An electron in a spherical shell with a metal core: local-energy bounds

In effective atomic units, H = −½∇² − 0.25/(r² − 0.25) acts in the 3D continuum region 0.5 < r < 1.5, with ψ = 0 on both walls. The potential is the attraction to the electron's image in a grounded metal core. Bound E, the lowest level with ℓ = 2, from both sides. Levels are counted within that sector.

Bounds are rounded outwards (lower ones down, upper ones up). Gaps come from the printed numbers.

Put r = 0.5 + x and write the radial function as f(x)/r. On 0 < x < 1,
  Hf = [−(2x + 10x² + 16x³ + 8x⁴)f″ − (1 − 44x − 44x²)f]/(4x + 20x² + 32x³ + 16x⁴).
The boundary conditions are f(0) = 0 and f(1) = 0. If f > 0 inside, E lies between the extremes of the local energy e = Hf/f (Barta). For e to stay finite, f needs f″(0) = −½f′(0) and f″(1) = 0.

For f = a₀ + a₁x + a₂x² + a₃x³ + a₄x⁴ that means a₀ = 0, a₁ + 4a₂ = 0, a₀ + a₁ + a₂ + a₃ + a₄ = 0 and a₂ + 3a₃ + 6a₄ = 0, so f = 12x − 3x² − 19x³ + 10x⁴ = x(1 − x)(12 + 9x − 10x²). Then e = (819 + 2230x + 1924x² + 520x³)/(48 + 276x + 524x² + 280x³ − 176x⁴ − 160x⁵), which is least near x = 0.80 and greatest at x = 0, so 6.5 ≤ E ≤ 17.0625.

Degree 5 allows:
  f = x(1 − x)(4 + 3x + 6x² − 7x³) = 4x − x² + 3x³ − 13x⁴ + 7x⁵,
  f′ = 4 − 2x + 9x² − 52x³ + 35x⁴,
  f″ = −2 + 18x − 156x² + 140x³,
  (4x + 20x² + 32x³ + 16x⁴)·Hf = 161x² + 293x³ + 1109x⁴ + 505x⁵ − 1256x⁶ − 812x⁷,
  e = (161 + 454x + 1563x² + 2068x³ + 812x⁴)/(16 + 92x + 212x² + 252x³ + 100x⁴ − 128x⁵ − 112x⁶).
Expand both polynomials in x^j(1 − x)^(6 − j):
j | numerator | denominator | ratio
0 | 161 | 16 | 10.06
1 | 1420 | 188 | 7.55
2 | 6248 | 912 | 6.85
3 | 16080 | 2340 | 6.87
4 | 23349 | 3288 | 7.10
5 | 17316 | 2232 | 7.76
6 | 5058 | 432 | 11.71
The denominators are positive, so f has no other zero and e is a weighted mean of the ratios. Rows 2 and 6 prove 6.85 ≤ E ≤ 11.71.

Degree 6 does better:
  f = x(1 − x)(8 + 6x + 19x² − 33x³ + 11x⁴) = 8x − 2x² + 13x³ − 52x⁴ + 44x⁵ − 11x⁶,
  f′ = 8 − 4x + 39x² − 208x³ + 220x⁴ − 66x⁵,
  f″ = −4 + 78x − 624x² + 880x³ − 330x⁴,
  (4x + 20x² + 32x³ + 16x⁴)·Hf = 238x² + 783x³ + 3800x⁴ − 540x⁵ − 6129x⁶ − 308x⁷ + 2156x⁸,
  e = (238 + 1021x + 4821x² + 4281x³ − 1848x⁴ − 2156x⁵)/(32 + 184x + 452x² + 568x³ + 88x⁴ − 532x⁵ − 176x⁶ + 176x⁷).
Expand both polynomials in x^j(1 − x)^(7 − j):
j | numerator | denominator | ratio
0 | 238 | 32 | 7.44
1 | 2687 | 408 | 6.59
2 | 15945 | 2228 | 7.16
3 | 52031 | 6708 | 7.76
4 | 92236 | 11680 | 7.90
5 | 86509 | 11092 | 7.80
6 | 39165 | 4884 | 8.02
7 | 6357 | 792 | 8.03
Rows 1 and 7, rounded outwards, prove 6.58 ≤ E ≤ 8.03. Subdivision sharpens that to 7.06 ≤ E ≤ 8.03, with e least near x = 0.09.

The next level in the sector is Δ ≈ 15.1 higher. Polynomials fitted to flatten e about a numerical solution's energy, checked exactly, give:
degree | lower | upper | gap/Δ | seconds
6 | 7.49 | 8.10 | 0.040 | 0.008
8 | 7.69 | 7.85 | 0.011 | 0.01
10 | 7.758 | 7.777 | 0.0013 | 0.01
12 | 7.7657 | 7.7679 | 1.5e-4 | 0.02
15 | 7.766774 | 7.766847 | 4.8e-6 | 0.03
18 | 7.7668089 | 7.7668113 | 1.6e-7 | 0.04

At E ≈ 7.767 the eigenfunction's series begins x − 0.25x² + 1.52x³ − 8.29x⁴ + 16.5x⁵, and f/8 begins x − 0.25x² + 1.63x³ − 6.5x⁴ + 5.5x⁵. The printed f of degree 6 has ⟨r⟩ ≈ 1.028, against 1.024 for the eigenfunction (both uncertified). Its bounds are 0.064 Δ apart, while its mean energy is only 1.4e-4 Δ above E (from unrounded values).

The sector's lowest level of H + gr² is concave in g, with slope ⟨r²⟩. Local-energy bounds put it above 7.87468 at g = 0.1, above 7.65876 at g = −0.1 and below 7.76682 at g = 0. The two chords give 1.0786 ≤ ⟨r²⟩ ≤ 1.0806.